A particle in a floor plan of eleven rectangles

· A · · ·
· B C D ·
E F G H ·
I · · J K

The columns are 1, 3, 2, 2 and 1 wide, and the rows, from the top, 3, 4, 1 and 4 high. Bound the lowest eigenvalue λ of the continuum −∇² in the lettered region, with ψ = 0 on its walls. Then bound the probabilities of some well-occupied rectangles.

Bounds, including those on probabilities, are rounded outwards (lower ones down, upper ones up). Gaps and the probabilities' ranges come from the printed bounds.

Enlarging the region lowers λ, so the enclosing 9×12 box gives λ ≥ π²(1/81 + 1/144) ≥ 0.1903. Rounding it into a disc of the same area 61 also lowers it (Faber–Krahn), so λ ≥ 2.4048²π/61 ≥ 0.2978. Along a wall-to-wall chord of length ℓ, the kinetic energy is at least π²/ℓ² per unit probability. Summed over the axis-parallel chords through a point, 1/ℓ² is 1/81 + 1/64 = 145/5184 in H; 1/64 + 1/64 = 1/32 in F; 1/81 + 1/49 = 130/3969 in D; 1/64 + 1/49 = 113/3136 in B; 1/64 + 1/25 = 89/1600 in E and G; 1/49 + 1/25 = 74/1225 in C; and no less in A, I, J and K. So λ ≥ 145π²/5184 ≥ 0.2760.

The inscribed 7×5 rectangle BCDFGH gives λ ≤ 74π²/1225 ≤ 0.5963. A better trial state mixes the normalized ground states of three rectangles, each extended by zero: u₁ on BCDFGH (7×5, level 0.5963), u₂ on ABF (3×8, level 1.251) and u₃ on DHJ (2×9, level 2.590). Where they overlap, (∫uᵢuⱼ, ∫∇uᵢ·∇uⱼ) is (0.379, 0.136) for u₁u₂; (0.195, 0.0633) for u₁u₃. These are rounded to the safe side, and ψ = 20u₁ + 3u₂ + u₃ has ∫ψ² ≥ 463.28 and ∫|∇ψ|² ≤ 271.221, so λ ≤ 0.5855.

Hersch's method gives each shared edge its own number p, and adds p∫ψ² over that edge to the energy on one side and −p∫ψ² on the other, which changes nothing in total. Each rectangle then separates into intervals with these Robin coefficients at their ends (∞ at walls), and λ is at least the lowest rectangle's level. The table gives each interval's two coefficients and its ground state, with rounded constants and coordinates measured within the rectangle, and adds up the exact levels, each rounded down.

rectangle | x ends: ground state | y ends: ground state | level ≥
A | (∞, ∞): sin(πx/3) | (−0.76, ∞): sinh(0.743(3−y)) | 1.096 − 0.552 = 0.544
B | (∞, 0.01): sin(0.530x) | (0.85, 0.76): sin(0.505y + 0.54) | 0.280 + 0.254 = 0.534
C | (−0.01, 0.36): cos(0.371x + 0.027) | (0.84, ∞): sin(0.625(4−y)) | 0.137 + 0.391 = 0.528
D | (−0.36, ∞): sin(0.446(2−x)) | (0.53, ∞): sin(0.578(4−y)) | 0.198 + 0.334 = 0.532
E | (∞, −2.39): sinh(2.35x) | (3.05, ∞): sin(2.46(1−y)) | −5.507 + 6.063 = 0.556
F | (2.39, −0.17): sin(0.315x + 0.13) | (∞, −0.85): sin(0.661y) | 0.099 + 0.436 = 0.535
G | (0.17, −0.02): cos(0.255x − 0.59) | (∞, −0.84): sin(0.682y) | 0.064 + 0.464 = 0.528
H | (0.02, ∞): sin(0.798(2−x)) | (0.89, −0.53): sinh(0.316y + 0.37) | 0.636 − 0.100 = 0.536
I | (∞, ∞): sin(πx) | (∞, −3.05): sinh(3.05y) | 9.869 − 9.303 = 0.566
J | (∞, 1.02): sin(1.15x) | (∞, −0.89): sinh(0.889y) | 1.319 − 0.790 = 0.529
K | (−1.02, ∞): sinh(0.245(1−x)) | (∞, ∞): sin(πy/4) | −0.061 + 0.616 = 0.555

Hence λ ≥ 0.528, set by C and G. Subdividing tightens this. Each row below uses the optimal p on its grid for the lower bound, and Rayleigh–Ritz with piecewise biquadratic functions for the upper one. Graded parts grow as 1:3:5:… from both ends.

parts per side | numbers p | functions | lower | upper | gap/upper | time
1 | 12 | 25 | 0.532 | 0.568 | 6.3% | 9 ms
2 equal | 68 | 137 | 0.543 | 0.562 | 3.4% | 30 ms
4 equal | 312 | 625 | 0.5510 | 0.5594 | 1.5% | 50 ms
8 equal | 1328 | 2657 | 0.5549 | 0.5587 | 0.68% | 0.1 s
8 graded | 1328 | 2657 | 0.5565 | 0.5584 | 0.34% | 0.3 s
16 graded | 5472 | 10945 | 0.55776 | 0.55827 | 0.091% | 0.8 s

The certificate's 0.528 closes 88% of the gap between Faber–Krahn's 0.2978 and the upper bound 0.55827.

Add a potential ±v where the ground state has probability P. As a trial state it gives λ(±v) ≤ λ ± vP, so with λ ≤ 0.55827, Hersch's lower bounds on λ(+v) and λ(−v) confine P.

place | v | λ(+v) ≥ | λ(−v) ≥ | proved range of P | best trial state
C | 0.05 | 0.57912 | 0.53496 | 41.7% to 46.7% | 44.2%
B | 0.05 | 0.57621 | 0.53722 | 35.8% to 42.1% | 38.9%
D | 0.1 | 0.56747 | 0.54576 | 9.2% to 12.6% | 10.8%